Casimir inequalities for a spin-(½, 1, ½, ½) Heisenberg strip with four sites, one triangle, one pentagon and one pendant spin per cell

Each cell n ∈ ℤ has spins aₙ, bₙ, cₙ and dₙ of lengths ½, 1, ½ and ½ (ħ = 1), and

H = Σₙ [aₙ·bₙ + aₙ·cₙ + cₙ·aₙ₊₁ + aₙ·aₙ₊₁ + cₙ·dₙ + dₙ·dₙ₊₁].

Bound the ground-state energy per cell, e, in exact rationals by adding angular momenta.

Bounds and percentage ranges are rounded outwards (lower ends down, upper ends up), but a fraction's decimal after ≈ is rounded to the nearest. The gap and percentages come from the printed bounds.

Averaged over n, let x = ⟨aₙ·bₙ⟩, y = ⟨aₙ·cₙ + cₙ·aₙ₊₁⟩/2, z = ⟨aₙ·aₙ₊₁⟩, u = ⟨cₙ·dₙ⟩ and v = ⟨dₙ·dₙ₊₁⟩, so that e = x + 2y + z + u + v. A block here is two groups of spins, with one coupling inside each and one between them. The pairs in a group of total length A add up to [A(A + 1) − Σs(s + 1)]/2, and groups of lengths A ≥ B have a scalar product in [−B(A + 1), AB]. A block's lowest level, averaged over its images under the lattice's symmetries, is a linear inequality on the means, and a linear program combines these.

Single bonds give x ≥ −1, y ≥ −3/4, z ≥ −3/4, u ≥ −3/4 and v ≥ −3/4, so e ≥ −1 − 3/2 − 3/4 − 3/4 − 3/4 = −19/4 = −4.75.

Blocks of three spins:
- (a₁ + c₁ + a₂)² ≥ 3/4 (spin ½ or more) puts its three pairs' sum at or above (3/4 − 3×3/4)/2, so 2y + z ≥ −3/4 (the last optimum had −9/4).
- d₂·(d₁ + c₂) ≥ −½×(1 + 1), so u + v ≥ −1 (was −3/2).
Then e = x + (2y + z) + (u + v) ≥ −1 − 3/4 − 1 = −11/4 = −2.75. An optimal point is x = −1, y = −1/4, z = −1/4, u = −1/2, v = −1/2. Such blocks of four, five or six gain nothing in x, y, z, u and v alone.

Bring in the uncoupled p = ⟨bₙ·cₙ + cₙ·bₙ₊₁⟩/2 and q = ⟨aₙ·bₙ₊₁ + bₙ·aₙ₊₁⟩/2, which must cancel in the end:
- With b₁ + c₁ + a₂ of length 0, 1 or 2, 4 a₁·(b₁ + c₁ + a₂) + b₁·c₁ + b₁·a₂ + c₁·a₂ is at least 0 − 7/4 = −7/4, −4 − 3/4 = −19/4 or −6 + 5/4 = −19/4, so 4x + 5y + 4z + p + q ≥ −19/4.
- c₁·(a₁ + d₁ + a₂) ≥ −½×(3/2 + 1), so 2y + u ≥ −5/4.
- With c₁ + a₂ of length 0 or 1, −b₁·(c₁ + a₂) + c₁·a₂ is at least 0 − 3/4 = −3/4 or −1 + 1/4 = −3/4, so y − p − q ≥ −3/4.
- d₂·(d₁ + c₂ + d₃) ≥ −½×(3/2 + 1), so u + 2v ≥ −5/4 (was −3/2).
Then e = (1/4)(4x + 5y + 4z + p + q) + (1/4)(2y + u) + (1/4)(y − p − q) + (1/2)(u + v) + (1/4)(u + 2v) ≥ −19/16 − 5/16 − 3/16 − 1/2 − 5/16 = −5/2 = −2.5. An optimal point is x = −3/4, y = −1/4, z = −1/4, u = −3/4, v = −1/4, p = 3/8, q = 1/8.

Bring in the uncoupled r = ⟨aₙ·dₙ + dₙ·aₙ₊₁⟩/2, which must cancel in the end:
- (c₁ + d₁ + a₂)² ≥ 3/4 (spin ½ or more) puts its three pairs' sum at or above (3/4 − 3×3/4)/2, so y + u + r ≥ −3/4.
- With d₁ + d₂ of length 0 or 1, −2 a₂·(d₁ + d₂) + d₁·d₂ is at least 0 − 3/4 = −3/4 or −1 + 1/4 = −3/4, so v − 4r ≥ −3/4.
Then e = (1/4)(4x + 5y + 4z + p + q) + (1/2)(y + u + r) + (1/4)(y − p − q) + (1/8)(u + v) + (3/8)(u + 2v) + (1/8)(v − 4r) ≥ −19/16 − 3/8 − 3/16 − 1/8 − 15/32 − 3/32 = −39/16 = −2.4375. An optimal point is x = −15/16, y = −1/8, z = −1/4, u = −3/4, v = −1/4, p = 1/8, q = 1/2, r = 1/8.

All two-group blocks of up to six among nine consecutive spins (ordered a₁, b₁, c₁, d₁, a₂, …), with 22 unknowns, give e ≥ −2.3940 from 16 inequalities, a separate certificate that is not printed. The uncoupled p, q and r were picked with hindsight, by trying subsets of the means in this program's certificate.

From above, take products of blocks in which two groups at full length are coupled to their least total spin. The projection theorem gives the moments, and a bond between blocks has their product. Periods of 1 and 2 cells were searched.
- Single spins, repeated every two cells: point a₁, d₁, b₂, c₂ up and b₁, c₁, a₂, d₂ down. Then x = −1/2, y = (−2×1/4 + 2×1/4)/4 = 0, z = −1/4, u = −1/4 and v = −1/4, so e ≤ −5/4 = −1.25.
- Pairs, repeated every two cells: couple b₁ with a₁ to total spin ½, pointing up, so that ⟨a₁·b₁⟩ = −1, ⟨bᶻ₁⟩ = 2/3 and ⟨aᶻ₁⟩ = −1/6; likewise b₂ with a₂, pointing down; couple c₁ with d₁ to a singlet, so that ⟨c₁·d₁⟩ = −3/4; likewise c₂ with d₂. Then x = −1, y = 0, z = −1/36, u = −3/4 and v = 0, so e ≤ −16/9 ≈ −1.7778.
- Up to five spins, repeated every two cells: couple a₁ + b₂ (spin 3/2) with b₁ + a₂ (spin 3/2) to a singlet, so that, for example, ⟨a₁·a₂⟩ = −5/12, ⟨b₁·b₂⟩ = −5/3 and ⟨a₁·b₁⟩ = −5/6; couple c₁ with d₁ to a singlet, so that ⟨c₁·d₁⟩ = −3/4; likewise c₂ with d₂. Then x = −5/6, y = 0, z = (−5/12 + 0)/2 = −5/24, u = −3/4 and v = 0, so e ≤ −43/24 ≈ −1.7917.

Numerically, locally translation-invariant density matrices on 10 spins certify e ≥ −2.132 (1 s for the best cluster tried), and a matrix-product state of bond dimension 32 certifies e ≤ −2.082 (3 s). The gap between the rational bounds −2.3940 (from all two-group blocks) and −43/24 is 0.602, about 29% of |e| ≈ 2.082. By the numerical bounds, the rational lower bound's own error is 43 to 52% of that gap.

The matrix-product state has x = −0.8952, y = −0.1003, z = −0.1719, u = −0.6058, v = −0.2090, p = 0.1165, q = 0.3164 and r = 0.0661 (uncertified). Its excess over −39/16 is the sum of each inequality's slack times its multiplier:

inequality | slack | multiplier | product
4x + 5y + 4z + p + q ≥ −19/4 | 0.4130 | 1/4 | 0.1033
y + u + r ≥ −3/4 | 0.1100 | 1/2 | 0.0550
y − p − q ≥ −3/4 | 0.2168 | 1/4 | 0.0542
u + v ≥ −1 | 0.1852 | 1/8 | 0.0232
u + 2v ≥ −5/4 | 0.2262 | 3/8 | 0.0848
v − 4r ≥ −3/4 | 0.2766 | 1/8 | 0.0346

These products, from the rounded means, add up to 0.3551.

With coupling J on the v bonds, e = x + 2y + z + u + Jv. Keep to coupled pairs. Other blocks then matter too:
- d₂·(d₁ + d₃) ≥ −½×(1 + 1), so v ≥ −1/2.

J | optimal x, y, z, u, v | e ≥
0 to 2 | −1, −1/4, −1/4, −3/4, −1/4 | −5/2 − (1/4)J
2 to 4 | −1, −1/4, −1/4, −1/4, −1/2 | −2 − (1/2)J